Relaxation rate of a facilitated spin chain with additive rates

In equilibrium the sites of an infinite chain independently hold 0 or 1, with probabilities 1/2 and 1/2. Site i is redrawn at a rate equal to the number of the sets {i − 1, i + 1} and {i + 2, i + 3} that hold only 1's. Bound the generator's gap Δ.

All bounds are rounded outwards (lower ones down, upper ones up). The percentage after “at least” comes from the printed bounds, and is rounded down.

Minus the generator is H = Σhᵢ, where hᵢ = g(1 − average over site i), and the rate g depends on the context, which is written with a dot for that site. A site with 111 on its right is always mobile, so that string can spread to free any site, and only constants are invariant.

On 2 free sites (in parentheses) between fixed ones, the nonzero blocks of H are
0(00,01)011 (and 6 more with this spectrum): [[1,−1], [−1,1]]/2, eigenvalues 0, 1
0(00,01,10,11)110 (and 1 more with this spectrum): [[1,0,−1,0], [0,1,0,−1], [−1,0,2,−1], [0,−1,−1,2]]/2, characteristic polynomial x(x − 1)(2x² − 4x + 1), eigenvalues 0, (2 − √2)/2, 1, (2 + √2)/2
0(00,01,10,11)111: [[2,−1,−1,0], [−1,2,0,−1], [−1,0,3,−2], [0,−1,−2,3]]/2, characteristic polynomial x(x − 1)(2x² − 8x + 7), eigenvalues 0, 1, (4 − √2)/2, (4 + √2)/2
1(00,01,10,11)110: [[1,0,−1,0], [0,2,0,−2], [−1,0,2,−1], [0,−2,−1,3]]/2, characteristic polynomial x(4x³ − 16x² + 17x − 4), eigenvalues 0, 0.329, 1.26, 2.41
1(00,01,10,11)111: [[2,−1,−1,0], [−1,3,0,−2], [−1,0,3,−2], [0,−2,−2,4]]/2, characteristic polynomial x(2x − 3)(2x² − 9x + 8), eigenvalues 0, (9 − √17)/4, 3/2, (9 + √17)/4
1(01,10,11)100 (and 1 more with this spectrum): [[1,0,−1], [0,1,−1], [−1,−1,2]]/2, eigenvalues 0, 1/2, 3/2

On 3 free sites, the slowest blocks of H are
0(000,001,010,011,100,101,110,111)110: [[1,0,−1,0,0,0,0,0], [0,2,0,−1,0,−1,0,0], [−1,0,2,−1,0,0,0,0], [0,−1,−1,3,0,0,0,−1], [0,0,0,0,1,0,−1,0], [0,−1,0,0,0,3,0,−2], [0,0,0,0,−1,0,2,−1], [0,0,0,−1,0,−2,−1,4]]/2, characteristic polynomial x(x − 1)(16x⁶ − 128x⁵ + 380x⁴ − 524x³ + 337x² − 87x + 7), eigenvalues 0, 0.147, 0.314, 1, 1.13, …
0(001,010,011,101,110,111)100 (and 1 more with this spectrum): [[1,0,0,−1,0,0], [0,1,−1,0,0,0], [0,−1,2,0,0,−1], [−1,0,0,2,0,−1], [0,0,0,0,1,−1], [0,0,−1,−1,−1,3]]/2, characteristic polynomial x(x − 1)(4x² − 6x + 1)(4x² − 10x + 3), eigenvalues 0, (3 − √5)/4, (5 − √13)/4, 1, (3 + √5)/4, …
1(010,011,100,101,110,111)011: [[2,−1,0,0,−1,0], [−1,2,0,0,0,−1], [0,0,1,−1,0,0], [0,0,−1,2,0,−1], [−1,0,0,0,2,−1], [0,−1,0,−1,−1,3]]/2, characteristic polynomial x(x − 1)²(2x − 3)(2x² − 5x + 1), eigenvalues 0, (5 − √17)/4, 1 (×2), 3/2, (5 + √17)/4

Upper bounds. A test function Σₓe^(ikx)uₓ gives Δ ≤ f/S, its Dirichlet form over its variance, per site. Below, [w] is 1 where the string w occurs and 0 elsewhere. For u = [000000] at k = 0, f sums probability × rate × |change|² over one direction of each move that contributes: 00000(1→0)011 1/512 × 1/2 × 4; 00000(1→0)111 1/512 × 1/2 × 1; 10000(1→0)011 1/512 × 1/2 × 1. S is the Fourier sum of the covariances at all distances. The best few distinct bounds from each length of string, with k the best multiple of π/2 or π/3 for each u:
u | mean | covariance at distance 0, 1, … | k | S | f | Δ ≤
[0] | 1/2 | 1/4 | 0 | 1/4 | 1/8 | 1/2
[00] | 1/4 | 3/16, 1/16 | 0 | 5/16 | 3/32 | 3/10
[01] | 1/4 | 3/16, −1/16 | π | 5/16 | 5/32 | 1/2
[000] | 1/8 | 7/64, 3/64, 1/64 | 0 | 15/64 | 3/64 | 1/5
[100] | 1/8 | 7/64, −1/64, −1/64 | π/2 | 9/64 | 1/32 | 2/9
[0000] | 1/16 | 15/256, 7/256, 3/256, 1/256 | 0 | 37/256 | 3/128 | 6/37
[00000] | 1/32 | 31/1024, 15/1024, 7/1024, 3/1024, … | 0 | 83/1024 | 3/256 | 12/83
[000000] | 1/64 | 63/4096, 31/4096, 15/4096, 7/4096, … | 0 | 177/4096 | 3/512 | 8/59
Optimizing u on 2, 3, 7, 9 sites (2, 4, 64, 256 parameters, 0.5 s) gives Δ ≤ 0.293, 0.178, 0.0653, 0.0525 at k = 0.

Lower bounds. Let εₘ be the least nonzero level of m consecutive terms with the worst fixed boundary. Terms more than 3 apart commute, so their products are ≥ 0, and ‖h‖ ≤ 2. Squaring the block and adding its translates, as Knabe did, then gives Δ ≥ (mεₘ − 3² × 2)/(m − 3), which no length below makes positive. More flexibly, a semidefinite program makes Σᵢⱼhᵢhⱼ/(m − |i − j|) − γΣhᵢ/m + Y⊗1 − 1⊗Y ≥ 0 on the block, where Y acts on the excited states of m − 1 terms, within each class of strings that they connect. Over all translates Y cancels and only distant products are missing, so H² ≥ γH and Δ ≥ γ.
m | largest matrix | εₘ ≥ | that boundary | unknowns in Y | γ | seconds
4 | 16 | 0.0949 | 0…011 | 211 | fails (≈ −0.42) | 0.1
5 | 32 | 0.0961 | 0…011 | 987 | fails (≈ −0.16) | 0.6
6 | 64 | 0.0832 | 0…110 | 4166 | fails (≈ −0.066) | 19
7 | 128 | 0.0717 | 0…110 | – | not run | 0.09
8 | 256 | 0.0628 | 0…110 | – | not run | 0.3

So Δ ≤ 0.0525, and none of these lower bounds is positive. The level ε₈ exceeds Δ by at least 19%.